A self-gravitating Bose mixture of 2 + 8 particles with masses 1 and 3

In the 3D continuum (ħ = 1), 2 bosons A of mass 1 and 8 bosons B of mass 3 attract through −g/r, with g = 1 for AA, 9 for BB and 3 for AB. Bound the lowest energy E at zero total momentum.

Final and intermediate bounds are rounded outwards (lower ones down, upper ones up). Gaps come from the printed bounds.

1. Sharing the kinetic energy. Give like pairs k = (pᵢ − pⱼ)/2, and unlike ones, with i in A, k = xpᵢ − ypⱼ, where x + y = 1. Each k is conjugate to its pair's separation, so if the kinetic energy is Σ ak², H is a sum of hydrogen atoms, each at least −g²/(4a). Let S and S′ be each species' sum of p², and ±Q its total momentum. Then Σ k² is (2S − Q²)/4 over AA, (8S′ − Q²)/4 over BB, and 8x²S + 2y²S′ + 2xyQ² over AB. Matching the kinetic energy fixes the three a. The best x below comes from a scan.
x = 1/2: (23/75)(2S − Q²)/4 + 0.04(8S′ − Q²)/4 + (13/75)(2S + S′/2 + Q²/2) = S/2 + S′/6,
so E ≥ −(1²/(23/75) + 28·9²/0.04 + 16·3²/(13/75))/4 ≥ −14384.
x = 3/4: (1/13)(2S − Q²)/4 + (1/13)(8S′ − Q²)/4 + (4/39)(9S/2 + S′/8 + 3Q²/8) = S/2 + S′/6,
so E ≥ −(1²/(1/13) + 28·9²/(1/13) + 16·3²/(4/39))/4 = −30901/4 ≥ −7726.
x = 5/6: (23/1323)(2S − Q²)/4 + (107/1323)(8S′ − Q²)/4 + (13/147)(50S/9 + S′/18 + 5Q²/18) = S/2 + S′/6,
so E ≥ −(1²/(23/1323) + 28·9²/(107/1323) + 16·3²/(13/147))/4 ≥ −7433.

2. Local energy. For ψ > 0, E is at least the least Hψ/ψ (Barta). Take a product of e^(−cr) over pairs, with c = μg and μ the reduced mass. Every 1/r cancels, each pair leaves −c²/(2μ), and each angle leaves −w cos θ, with w the product of the corner's two c over its mass. Maximize each triangle's three angles together. With unit vectors eᵢ along the opposite sides, taken round the triangle, Σ wᵢ cos θᵢ = w₁w₂w₃(Σ 1/wᵢ² − |Σ eᵢ/wᵢ|²)/2. Drop the square, unless one 1/w outweighs the other two: then the maximum is on a line, the two larger w less the smallest. Here c = 1/2 for AA, 27/2 for BB and 9/4 for AB, and the pairs leave −1/4 − 28·(243/4) − 16·(27/8) = −7021/4.
Eight triangles AAB: w = 9/8, 9/8, 27/16 give at most ((27/16)·(9/8)/(9/8) + (27/16)·(9/8)/(9/8) + (9/8)·(9/8)/(27/16))/2 ≤ 2.063
56 triangles ABB: w = 81/16, 81/8, 81/8 give at most 81/8 + 81/8 − 81/16 ≤ 15.19
56 triangles BBB: w = 243/4, 243/4, 243/4 give at most 3·(243/4)/2 ≤ 91.13
So E ≥ −7021/4 − 8·2.063 − 56·15.19 − 56·91.13 ≥ −7726.

3. Product states. Any state bounds E from above, by −V²/(4T) after the best dilation, where V is its attraction and T its kinetic energy less the centre of mass's. N particles of mass m add N(1/m − 1/26)⟨p²⟩/2 to T. Clouds from e^(−ar) and e^(−br) have ⟨1/r₁₂⟩ = ab(a² + 3ab + b²)/(a + b)³, which is 5a/8 at a = b. For e^(−ar²/2) and e^(−br²/2) it's 2√(ab/(π(a + b))). T is 25/26 of an A's ⟨p²⟩ plus 46/39 of a B's.
With A in e^(−2r) and B in e^(−7r), T = (25/26)·4 + (46/39)·49 = 2404/39 and V = 5·2/8 + 252·5·7/8 + 48·2·7·(2² + 3·2·7 + 7²)/9³ ≥ 1191.3. So E ≤ −1191.3²/(4·(2404/39)) ≤ −5755.
With A in e^(−r²/2) and B in e^(−11r²/2), T = 1.5·(25/26 + (46/39)·11) = 1087/52 and V = (2/√π)(√(1/2) + 252·√(11/2) + 48·√(11/12)) ≥ 719.51. So E ≤ −719.51²/(4·(1087/52)) ≤ −6191.

Result: −7433 ≤ E ≤ −6191. Relative to the trial state's total binding, 6191, the gaps are 132% (shared kinetic energy at x = 1/2), 24.8% (shared kinetic energy at x = 3/4), 20.1% (shared kinetic energy at x = 5/6) and 24.8% (local energy).

Second case. 2 bosons A of mass 1 and 8 bosons B of mass 3 attract through −g/r, with g = 1 for AA, 1 for BB and 1 for AB.

1. Sharing the kinetic energy.
x = 1/2: (23/75)(2S − Q²)/4 + 0.04(8S′ − Q²)/4 + (13/75)(2S + S′/2 + Q²/2) = S/2 + S′/6,
so E ≥ −(1²/(23/75) + 28·1²/0.04 + 16·1²/(13/75))/4 ≥ −198.9.
x = 3/4: (1/13)(2S − Q²)/4 + (1/13)(8S′ − Q²)/4 + (4/39)(9S/2 + S′/8 + 3Q²/8) = S/2 + S′/6,
so E ≥ −(1²/(1/13) + 28·1²/(1/13) + 16·1²/(4/39))/4 = −533/4 ≥ −133.3.

2. Local energy. Here c = 1/2 for AA, 3/2 for BB and 3/4 for AB, and the pairs leave −1/4 − 28·(3/4) − 16·(3/8) = −109/4.
Eight triangles AAB: w = 3/8, 3/8, 3/16 give at most 3/8 + 3/8 − 3/16 = 0.5625
56 triangles ABB: w = 9/16, 3/8, 3/8 give at most ((9/16)·(3/8)/(3/8) + (9/16)·(3/8)/(3/8) + (3/8)·(3/8)/(9/16))/2 = 0.6875
56 triangles BBB: w = 3/4, 3/4, 3/4 give at most 3·(3/4)/2 = 1.125
So E ≥ −109/4 − 8·0.5625 − 56·0.6875 − 56·1.125 = −533/4 ≥ −133.3.

3. Product states. T is 25/26 of an A's ⟨p²⟩ plus 46/39 of a B's.
With A in e^(−4r) and B in e^(−7r), T = (25/26)·16 + (46/39)·49 = 2854/39 and V = 5·4/8 + 28·5·7/8 + 16·4·7·(4² + 3·4·7 + 7²)/11³ ≥ 175.15. So E ≤ −175.15²/(4·(2854/39)) ≤ −104.8.
With A in e^(−2r²) and B in e^(−11r²/2), T = 1.5·((25/26)·4 + (46/39)·11) = 328/13 and V = (2/√π)(√2 + 28·√(11/2) + 16·√(44/15)) ≥ 106.61. So E ≤ −106.61²/(4·(328/13)) ≤ −112.6.

Result: −133.3 ≤ E ≤ −112.6. Relative to the trial state's total binding, 112.6, the gaps are 76.6% (shared kinetic energy at x = 1/2), 18.4% (shared kinetic energy at x = 3/4) and 18.4% (local energy). Alone, each species' energy is at least −N²(N − 1)mg²/16 (Hall–Post), or −1/4 − 84 in all, so mixing gains at least 28.3.

Third case. 2 bosons A of mass 1 and 8 bosons B of mass 3 attract through −g/r, with g = 1 for AA, 2 for BB and 3 for AB.

1. Sharing the kinetic energy.
x = 1/2: (23/75)(2S − Q²)/4 + 0.04(8S′ − Q²)/4 + (13/75)(2S + S′/2 + Q²/2) = S/2 + S′/6,
so E ≥ −(1²/(23/75) + 28·2²/0.04 + 16·3²/(13/75))/4 ≥ −908.6.
x = 3/4: (1/13)(2S − Q²)/4 + (1/13)(8S′ − Q²)/4 + (4/39)(9S/2 + S′/8 + 3Q²/8) = S/2 + S′/6,
so E ≥ −(1²/(1/13) + 28·2²/(1/13) + 16·3²/(4/39))/4 = −2873/4 ≥ −718.3.
x = 2/3: (35/243)(2S − Q²)/4 + (17/243)(8S′ − Q²)/4 + (13/108)(32S/9 + 2S′/9 + 4Q²/9) = S/2 + S′/6,
so E ≥ −(1²/(35/243) + 28·2²/(17/243) + 16·3²/(13/108))/4 ≥ −701.1.

2. Local energy. Here c = 1/2 for AA, 3 for BB and 9/4 for AB, and the pairs leave −1/4 − 28·3 − 16·(27/8) = −553/4.
Eight triangles AAB: w = 9/8, 9/8, 27/16 give at most ((27/16)·(9/8)/(9/8) + (27/16)·(9/8)/(9/8) + (9/8)·(9/8)/(27/16))/2 ≤ 2.063
56 triangles ABB: w = 81/16, 9/4, 9/4 give at most ((81/16)·(9/4)/(9/4) + (81/16)·(9/4)/(9/4) + (9/4)·(9/4)/(81/16))/2 ≤ 5.563
56 triangles BBB: w = 3, 3, 3 give at most 3·3/2 = 4.5
So E ≥ −553/4 − 8·2.063 − 56·5.563 − 56·4.5 ≥ −718.3.

3. Product states. T is 25/26 of an A's ⟨p²⟩ plus 46/39 of a B's.
With A in e^(−2r) and B in e^(−3r), T = (25/26)·4 + (46/39)·9 = 188/13 and V = 5·2/8 + 56·5·3/8 + 48·2·3·(2² + 3·2·3 + 3²)/5³ ≥ 177.67. So E ≤ −177.67²/(4·(188/13)) ≤ −545.6.
With A in e^(−r²/2) and B in e^(−r²), T = 1.5·(25/26 + (46/39)·2) = 259/52 and V = (2/√π)(√(1/2) + 56·√1 + 48·√(2/3)) ≥ 108.21. So E ≤ −108.21²/(4·(259/52)) ≤ −587.7.

Result: −701.1 ≤ E ≤ −587.7. Relative to the trial state's total binding, 587.7, the gaps are 54.6% (shared kinetic energy at x = 1/2), 22.2% (shared kinetic energy at x = 3/4), 19.3% (shared kinetic energy at x = 2/3) and 22.2% (local energy). Alone, each species' energy is at least −N²(N − 1)mg²/16 (Hall–Post), or −1/4 − 336 in all, so mixing gains at least 251.4.